4 to 21 fermions held together by a power-law potential in two dimensions

N identical fermions move in the two-dimensional continuum at zero total momentum, with H = Σpᵢ²/2m + Σv(rᵢⱼ) over all pairs and v(r) = r³. Units are ħ = m = 1. They have three spin states. Bound the bottom E of the spectrum when these hold 2 + 1 + 1, 3 + 1 + 1, 6 + 3 + 1 or 12 + 7 + 2 particles.

Bounds are rounded outwards (lower ones down, upper ones up), with each boson energy in the summary rounded up. Gaps come from the printed numbers.

Pairs. At zero total momentum H is the sum over pairs of ap² + v with a = 2/N (Hall–Post), so an even pair is above that operator's lowest even level, and an odd pair above its lowest odd one. Even pairs outnumber odd ones by at most Σ(column − row) over the Young diagram whose columns are the spin populations.
Stars. H is also half the sum, over each choice of a central particle, of the others moving independently around it in ap² + v with a = 1/(N − 1) (Lévy-Leblond). They must fill its levels by Pauli's rule. Let Fₙ be the sum of the lowest n states; labels such as 1p count the levels within a partial wave. A spin state with n particles then contributes [(N − n)Fₙ + nFₙ₋₁]/2.
Upper bounds come from determinants of oscillator orbitals, the lowest being exp(−r²/2s), filled in the order x, y, xx, xy, …. With Q quanta, their internal kinetic energy is (Q + (N − 1))/2s, and their potential energy is a sum of Talmi integrals Iₖ, the means of v in the densities r²ᵏ exp(−r²/2s). As v is convex in r², any tangent α + λr² lies below it, and that solvable problem bounds E from the same side (envelope theory).

N = 2 + 1 + 1. At a = 1/2 the even and odd levels are at least 1.443 and 3.160. The diagram gives 2, so at least 2 of the 6 pairs are odd, and E ≥ 4 × 1.443 + 2 × 3.160 ≥ 12.09. At a = 1/3 the lowest states are at or above 1.131 (1s) and 2.477 (1p ×2), so E ≥ F₂ + 4 F₁ = 1 × 3.608 + 4 × 1.131 ≥ 8.13. The determinant has Q = 1 and ⟨H⟩ = 2/s + 4I₀ + 2I₁. At s = 0.274, I₀, I₁, … ≈ 0.5393, 1.348, so ⟨H⟩ ≈ 7.299 + 4.853 and E ≤ 12.16. The tangent at r = 0.9 has α ≈ −0.3645 and λ ≈ 1.350, so E ≥ 6α + 4√(8λ) ≥ 10.95.

N = 3 + 1 + 1. At a = 2/5 the even and odd levels are at least 1.262 and 2.764. The diagram gives 0, so at least 5 of the 10 pairs are odd, and E ≥ 5 × 1.262 + 5 × 2.764 ≥ 20.13. At a = 1/4 the lowest states are at or above 0.952 (1s) and 2.084 (1p ×2), so E ≥ F₃ + 1.5 F₂ + 4 F₁ = 1 × 5.120 + 1.5 × 3.036 + 4 × 0.952 ≥ 13.48. The determinant has Q = 2 and ⟨H⟩ = 3/s + 5I₀ + 5I₁. At s = 0.247, I₀, I₁, … ≈ 0.4616, 1.154, so ⟨H⟩ ≈ 12.15 + 8.08 and E ≤ 20.23. The tangent at r = 0.903 has α ≈ −0.3682 and λ ≈ 1.355, so E ≥ 10α + 6√(10λ) ≥ 18.40.

N = 6 + 3 + 1. At a = 1/5 the even and odd levels are at least 0.832 and 1.823. The diagram gives −13, so at least 29 of the 45 pairs are odd, and E ≥ 16 × 0.832 + 29 × 1.823 ≥ 66.17. At a = 1/9 the lowest states are at or above 0.585 (1s), 1.281 (1p ×2), 2.046 (1d ×2) and 2.124 (2s), so E ≥ 2 F₆ + 3 F₅ + 3.5 F₃ + 1.5 F₂ + 4.5 F₁ = 2 × 9.363 + 3 × 7.239 + 3.5 × 3.147 + 1.5 × 1.866 + 4.5 × 0.585 ≥ 56.88. The determinant has Q = 10 and ⟨H⟩ = 9.5/s + 13I₀ + 26I₁ − 6I₂ + 12I₃. At s = 0.176, I₀, I₁, … ≈ 0.2776, 0.6940, 1.215, 1.822, so ⟨H⟩ ≈ 53.98 + 36.23 and E ≤ 90.21. The tangent at r = 0.9 has α ≈ −0.3645 and λ ≈ 1.350, so E ≥ 45α + 19√(20λ) ≥ 82.32.

N = 12 + 7 + 2. At a = 2/21 the even and odd levels are at least 0.533 and 1.168. The diagram gives −77, so on average at least 143.5 of the 210 pairs are odd, and E ≥ 66.5 × 0.533 + 143.5 × 1.168 ≥ 203.0. At a = 1/20 the lowest states are at or above 0.362 (1s), 0.793 (1p ×2), 1.267 (1d ×2), 1.315 (2s), 1.771 (1f ×2), 1.844 (2p ×2) and 2.301 (1g ×2), so E ≥ 4.5 F₁₂ + 6 F₁₁ + 7 F₇ + 3.5 F₆ + 9.5 F₂ + F₁ = 4.5 × 17.629 + 6 × 15.328 + 7 × 7.568 + 3.5 × 5.797 + 9.5 × 1.155 + 1 × 0.362 ≥ 255.8. The determinant has Q = 40 and ⟨H⟩ ≈ 30/s + 3912.32 s^(3/2). At s = 0.121, ⟨H⟩ ≈ 247.934 + 164.669 and E ≤ 412.7. The tangent at r = 0.894 has α ≈ −0.3573 and λ ≈ 1.341, so E ≥ 210α + 60√(42λ) ≥ 375.2.

Summary. The first bound puts every pair in the even level. The gap is between the best lower bound and the upper one, relative to the trial state's kinetic energy.
N | no Pauli rule | parity | stars | envelope | upper bound | gap
2 + 1 + 1 | 8.65 | 12.09 | 8.13 | 10.95 | 12.16 | 0.96% (parity)
3 + 1 + 1 | 12.62 | 20.13 | 13.48 | 18.40 | 20.23 | 0.82% (parity)
6 + 3 + 1 | 37.44 | 66.17 | 56.88 | 82.32 | 90.21 | 15% (envelope)
12 + 7 + 2 | 111.9 | 203.0 | 255.8 | 375.2 | 412.7 | 15% (envelope)
Subtracting the energy of a Gaussian state of as many bosons proves that antisymmetry costs at least 12.09 − 8.70 = 3.39 for N = 4, 20.13 − 12.68 = 7.45 for N = 5, 82.32 − 37.64 = 44.68 for N = 10 and 375.2 − 112.6 = 262.6 for N = 21.